Proving the ground-state spin of a linear bridge between two e_g¹ ions as the crystal field varies

The cluster has five orbitals and four electrons, with model parameters in eV:
- ion A: orbitals z² and x²−y² at ε = 2.4, with z² raised by 0.5; U = 4, J = 0.8
- ligand L: orbital z at ε = 0; no interaction
- ion B: orbitals z² and x²−y² at ε = 2.4; U = 4, J = 0.8
Each atom has Σ εᵢnᵢ + U Σ nᵢ↑nᵢ↓, plus Kanamori's (U − 5J/2)nᵢnⱼ − 2J Sᵢ·Sⱼ + J(c†ᵢ↑c†ᵢ↓cⱼ↓cⱼ↑ + h.c.) for each pair of its orbitals. The hopping −t Σσ (c†ᵢσ cⱼσ + h.c.) has t = 1.5 for A(z²)–L(z) and B(z²)–L(z).

Let H(λ) be this Hamiltonian with λ eV added to the levels of A(x²−y²) and B(x²−y²). E(S) is the finite model's lowest energy with four electrons and total spin S. Which spin is lowest at each point of 0.5 ≤ λ ≤ 1.5?

Lower bounds are rounded down (after a tiny safety margin that can shift even round values), intervals where the spin is proved are rounded inwards, and those that contain a crossing outwards. Percentages come from the printed intervals.

Values on a grid prove nothing in between, but each E is a minimum of functions linear in λ, and so is concave. It therefore lies above the chord through any two lower bounds, between their points, and below the straight line ⟨H(λ)⟩ of any one trial state, whose slope is that state's occupation of the raised orbitals. The lower bounds below come from verified Cholesky factorizations (the numbers of multiplets are 50 for S = 0 and 45 for S = 1; 0.1 s in all), and the lines from the lowest state at each point, rounded upwards.

λ | E(0) ≥ | line above E(0) | E(1) ≥ | line above E(1) | other spins ≥
0.5 | 4.1424 | 3.6421 + 1.0008λ | 4.0743 | 3.574 + 1.0009λ | 9.1152
0.8 | 4.4426 | 3.6422 + 1.0007λ | 4.3745 | 3.5741 + 1.0007λ | 9.7152
0.92 | 4.5080 | 4.5013 + 0.0074λ | 4.4946 | 3.5741 + 1.0007λ | 9.9552
1 | 4.5086 | 4.5018 + 0.007λ | 4.5747 | 3.5741 + 1.0007λ | 10.1152
1.5 | 4.5114 | 4.5045 + 0.0048λ | 4.6749 | 4.6734 + 0.0012λ | 10.7999

The lines above E(0) from λ = 1 and 1.5 meet at λ ≈ 1.227, at a height of 4.5104. The nearest rival chord, under E(1), is at 4.6202 there and clears both ends too, so S = 0 on that whole interval. Between λ = 0.92 and 1, the chord under E(0) minus the line 3.5741 + 1.0007λ above E(1) goes from 0.013256 to −0.0662, which gives S = 1 from 0.92 up to 0.93334. Between λ = 1 and 0.92, the chord under E(1) minus the line 4.5018 + 0.007λ above E(0) goes from 0.0659 to −0.01364, which gives S = 0 from 1 down to 0.934. The points were chosen one at a time, each near the middle of a long stretch that was still open. Using every interval's chords and the lines from its two ends, they decide this much:

point added | proved | share of the range left open
0.5 and 1.5 | S = 1 on (0.5, 0.6); S = 0 on (1.23, 1.5) | 63%
1 | S = 1 on (0.5, 0.75); S = 0 on (0.94, 1.5) | 19%
0.8 | S = 1 on (0.5, 0.901); S = 0 on (0.934, 1.5) | 3.3%
0.92 | S = 1 on (0.5, 0.93334); S = 0 on (0.9336, 1.5) | 0.026%

The triplet and the singlet cross somewhere in 0.93334 ≤ λ ≤ 0.93360. At λ = 0.92 their lines' slopes are 1.0007 and 0.0074, so raising λ favours the singlet.